Magnetization steps of spins 1 on a truncated tetrahedron with capped hexagons

All 16 sites have spin s = 1. H = Σ J Sᵢ·Sⱼ over 42 bonds:
J = 1 on the path 1–2–…–16, 1–3, 1–5, 1–6, 1–13, 2–10, 2–12, 2–13, 3–5, 3–10, 4–8, 4–9, 4–10, 5–7, 5–8, 6–13, 6–14, 7–14, 7–15, 8–15, 9–11, 9–15, 10–12, 11–15, 11–16, 12–16, 13–16, 14–16
Bound the lowest energy E(S) of each total spin. With M the total Sᶻ, which M are provably the ground state's in H − hM?

Bounds on E(S) are rounded outwards (lower ones down, upper ones up). Gaps, steps and percentages come from the printed numbers.

The polarized state has E(16) = 42×1 = 42. A magnon Σ uᵢS⁻ᵢ lowers this by ε if εuᵢ = Σⱼ J sⱼ(uᵢ − uⱼ). Here Σⱼ J sⱼ is 5 on {1,2,3,4,6,7,8,9,11,12,14,16} and 6 on {5,10,13,15}, which leads to ε(ε − 5)²(ε − 7)³(ε − 8)(ε³ − 15ε² + 68ε − 88)³ = 0. The largest ε is 8. With each spin split into 2s spins 1/2, magnons are bosons whose hard cores and SᶻSᶻ repulsion (J > 0) only raise the energy, so E(16 − k) ≥ 42 − 8k, and ε is the saturation field. A mode with this ε has u = 1 on {1,2,3,4,6,7,8,9,11,12,14,16} and −3 on {5,10,13,15}.

For S = 8, split H − 5.4M into solvable pieces and their symmetry images, whose minima add up to a lower bound. S(A) sums the spins on the sites A, and a ⊗ b → c gives the sizes of two spins and of their sum. M′ is a piece's own M:
  0.1 S₅·S(1,3,4,6,7,8) is least at 1 ⊗ 6 → 5: 0.1×(−7) = −0.7 [4 images]
  0.3 S(1,2,3)² − 1.8M′ is least at spin 2: 0.3×6 − 1.8×2 = −1.8; likewise S(4,8,9)², S(6,7,14)² and S(11,12,16)²
  0.2 S(1,2,13)² − 0.8M′ is least at spin 1: 0.2×2 − 0.8×1 = −0.4 [12 images]
  0.25 S(1,5,6)² − M′ is least at spin 1: 0.25×2 − 1×1 = −0.5 [12 images]
Bonds in several pieces get their full J: 0.6 + 0.4 = 1 on 1–2; 0.5 + 0.4 + 0.1 = 1 on 1–5; 2×0.5 = 1 on 1–6 (and bonds equivalent by symmetry). The pieces' fields total 1.8 + 2×1 + 2×0.8 = 5.4 on 1, 2, 3, 4, 6, 7, 8, 9, 11, 12, 14, 16; 3×1 + 3×0.8 = 5.4 on 5, 10, 13, 15. Subtract the squares' s(s+1) terms, 39.6. The sum is −4×0.7 − 4×1.8 − 12×0.4 − 12×0.5 − 39.6 = −60.4, so at M = S, E(S) ≥ −60.4 + 5.4S.

A moment bound minimizes ⟨H⟩ requiring only ⟨O†O⟩ ≥ 0 for spin polynomials O of a given degree, and that S² acts as S(S+1) in the moments used. From degree 2 it also uses two facts about a sector's lowest state: ⟨[H, Sᵢ·Sⱼ×Sₖ]⟩ = 0, and ⟨[O, [H, O]]⟩ ≥ 0 for O = Σ c Sᵢ·Sⱼ. At S = 8 the sizes are 9 (<0.1 s) and 357 (0.8 s) moments. Certified bounds on E(S), with the pieces retuned for each S:
S | multiplets | magnons ≥ | pieces ≥ | degree 1 ≥ | degree 2 ≥ | trial ≤
15 | 15 | 34.000 | 33.264 | 15.999 | 33.666 | 34.000
14 | 120 | 26.000 | 24.529 | 8.499 | 25.825 | 26.286
13 | 664 | 18.000 | 15.794 | 1.499 | 18.475 | 18.976
12 | 2820 | 10.000 | 7.125 | −5.001 | 11.619 | 12.180
11 | 9708 | 2.000 | 0.428 | −11.001 | 5.263 | 5.859
10 | 28,000 | −6.000 | −5.572 | −15.361 | −0.584 | −0.042
9 | 69,120 | −14.000 | −11.572 | −19.056 | −5.903 | −5.474
8 | 148,122 | −22.000 | −17.200 | −22.334 | −10.611 | −10.387
7 | 278,070 | −30.000 | −22.500 | −25.195 | −14.153 | −13.313
6 | 459,576 | −38.000 | −26.000 | −27.639 | −17.182 | −16.047
5 | 669,240 | −46.000 | −29.000 | −29.666 | −19.764 | −18.432
4 | 854,880 | −54.000 | −32.000 | −31.275 | −21.900 | −20.359
3 | 945,504 | −62.000 | −35.000 | −32.467 | −23.585 | −21.849
2 | 877,320 | −70.000 | −38.000 | −33.239 | −24.812 | −22.928
1 | 625,992 | −78.000 | −40.500 | −33.584 | −25.583 | −23.641
0 | 227,475 | −86.000 | −42.000 | −33.334 | −25.909 | −24.145

Relative to the spectrum's width, about 42 + 24.145 = 66.145, the worst gaps to the trial energies are 94% for magnons (at S = 0), 27% for pieces (at S = 0), 27% for degree 1 (at S = 15) and 2.9% for degree 2 (at S = 1).

M = S is lowest wherever its trial energy − hS is below the lower bound − hS′ of every other spin S′. That proves these steps below saturation:
  M = 8 between h = −10.387 + 14.153 = 3.766 and −5.903 + 10.387 = 4.484
This, at 1/2 of the full M, spans 9.0% of the saturation field. The table leaves M = 0, 1, 2, 3, 4, 5, 6, 7, 9, 10, 11, 12, 13, 14 and 15 undecided.